The spinless Salpeter equation for a particle of mass 5 in a power-law potential

In the continuum in three dimensions (ħ = c = 1), H = √(p² + 25) + V(r), with V = r^(4/3). Bound the lowest level E for ℓ = 0, 1 and 3. Gaps are relative to the kinetic energy, without the rest mass.

Bounds are rounded outwards (lower ones down, upper ones up). Gaps and other percentages come from the printed numbers.

Two local substitutes for the root give lower bounds. One is Herbst's inequality, which in the sector ℓ is |p| ≥ C/r with C = 2Γ(ℓ/2 + 1)²/Γ(ℓ/2 + ½)². It's applied after √(p² + 25) ≥ s|p| + 5√(1 − s²) for any s in [0, 1]. The other uses that the square root is operator monotone: for any φ(r), 25 + p² ≥ M = 25 + φ′ + (2ℓ + 2)φ/r − φ², so H ≥ V + √M if M ≥ 0. From above, the root lies below each tangent (25 + p² + μ²)/(2μ), which gives a Schrödinger operator, and Ritz's method can take it exactly in momentum space. All bounds are proved in interval arithmetic. Brackets show the gap to the best bound on the other side.

For ℓ = 0, where the kinetic energy is about 0.417 (uncertified):
- With C = 2/π and s = 0.29, V + 0.29C/r ≥ 0.7538, with its minimum at r ≈ 0.43, and the mass adds about 4.7851, so E ≥ 5.538 (112%).
- φ = 3.55r/√(1 + r²) gives M = 25 + 10.65/√(1 + r²) − 12.6025r²/(1 + r²) − 3.55r²/(1 + r²)^(3/2) and E ≥ 5.968 (9.2%), tightest at r ≈ 0 and 0.78.
- φ = 2.2r/√(1 + r²) + 2.8r/(2 + r) gives M = 25 + 6.6/√(1 + r²) + 8.4/(2 + r) − 4.84r²/(1 + r²) − 12.32r²/((2 + r)√(1 + r²)) − 2.8r/(2 + r)² − 7.84r²/(2 + r)² − 2.2r²/(1 + r²)^(3/2) and E ≥ 5.979 (6.6%), tightest at r ≈ 0.69.
- The best φ solves a Klein–Gordon problem: a validated node count shows 25 + p² ≥ max(6.00537 − V, 0)², so E ≥ 6.00537 (0.23%).
- The nonrelativistic tangent μ = 5 adds 5 to the level of p²/10 + V, at most 1.033254, so E ≤ 6.03326 (6.7%).
- The tangent μ = 5.42 adds about 5.016273 to the level of p²/10.84 + V, at most 1.000450, so E ≤ 6.01673 (2.7%).
- The radial function e^(−2.3r) has ⟨V⟩ ≈ 0.605241 and ⟨p²⟩ = 5.29, so Jensen's inequality would put its kinetic term below 5.503636. Its momentum density, ∝ p²/(p² + 5.29)⁴, gives about 5.467072, so E ≤ 6.07232 (16%).
- Polynomials of 4, 6 and 8 terms times e^(−6r) give E ≤ 6.008552, 6.006338 and 6.006317 (1.0 s).
So 6.00537 ≤ E ≤ 6.006317, a gap of 0.23%. The last Ritz step gained 2.2% of that.

For ℓ = 1, where the kinetic energy is about 0.640 (uncertified):
- With C = π/2 and s = 0.4, V + 0.4C/r ≥ 1.5179, with its minimum at r ≈ 0.72, and the mass adds about 4.5826, so E ≥ 6.100 (67%).
- φ = 13.6r/(4 + r²) gives M = 25 + 68/(4 + r²) − 212.16r²/(4 + r²)² and E ≥ 6.480 (7.7%), tightest at r ≈ 0 and 1.1.
- φ = 5r/(4 + r²) + 5r/(2 + r) gives M = 25 + 25/(2 + r) + 25/(4 + r²) − 5r/(2 + r)² − 25r²/(2 + r)² − 50r²/((2 + r)(4 + r²)) − 35r²/(4 + r²)² and E ≥ 6.501 (4.4%), tightest at r ≈ 0.98.
- The best φ gives E ≥ 6.5282 (0.17%).
- The nonrelativistic tangent μ = 5 adds 5 to the level of p²/10 + V, at most 1.58109, so E ≤ 6.5811 (8.3%).
- The tangent μ = 5.64 adds about 5.03631 to the level of p²/11.28 + V, at most 1.50672, so E ≤ 6.5431 (2.3%).
- The radial function r e^(−2.8r) has ⟨V⟩ ≈ 0.89673 and ⟨p²⟩ = 7.84, so Jensen's inequality would put its kinetic term below 5.73062. Its momentum density, ∝ p⁴/(p² + 7.84)⁶, gives about 5.69361, so E ≤ 6.5904 (9.7%).
- Polynomials of 4, 6 and 8 terms times r e^(−6r) give E ≤ 6.530405, 6.529317 and 6.529293 (1.1 s).
So 6.5282 ≤ E ≤ 6.529293, a gap of 0.17%. The last Ritz step gained 2.2% of that.

For ℓ = 3, where the kinetic energy is about 1.04 (uncertified):
- With C = 9π/8 and s = 0.53, V + 0.53C/r ≥ 2.833, with its minimum at r ≈ 1.2, and the mass adds about 4.240, so E ≥ 7.07 (36%).
- φ = 14r/(4 + r²) gives M = 25 + 126/(4 + r²) − 224r²/(4 + r²)² and E ≥ 7.372 (7.0%), tightest at r ≈ 1.3.
- φ = 1.4r/(4 + r²) + 3.02r e^(−0.2r) gives M = 25 + 27.18e^(−0.2r) − 0.604r e^(−0.2r) − 9.1204r²e^(−0.4r) + 12.6/(4 + r²) − 8.456r²e^(−0.2r)/(4 + r²) − 4.76r²/(4 + r²)² and E ≥ 7.434 (1.1%), tightest at r ≈ 0.046 and 1.5.
- The best φ gives E ≥ 7.4441 (0.11%).
- The nonrelativistic tangent μ = 5 adds 5 to the level of p²/10 + V, at most 2.56010, so E ≤ 7.5601 (11%).
- The tangent μ = 6 adds about 5.08333 to the level of p²/12 + V, at most 2.38004, so E ≤ 7.4634 (1.9%).
- The radial function r³ e^(−3.5r) has ⟨V⟩ ≈ 1.43195 and ⟨p²⟩ = 12.25, so Jensen's inequality would put its kinetic term below 6.10328. Its momentum density, ∝ p⁸/(p² + 12.25)¹⁰, gives about 6.06512, so E ≤ 7.4971 (5.1%).
- Polynomials of 4, 6 and 8 terms times r³ e^(−5r) give E ≤ 7.446306, 7.445298 and 7.445275 (1 s).
So 7.4441 ≤ E ≤ 7.445275, a gap of 0.11%. The last Ritz step gained 2.0% of that.

The step from ℓ = 0 to ℓ = 1 is therefore between 0.5218 and 0.5240.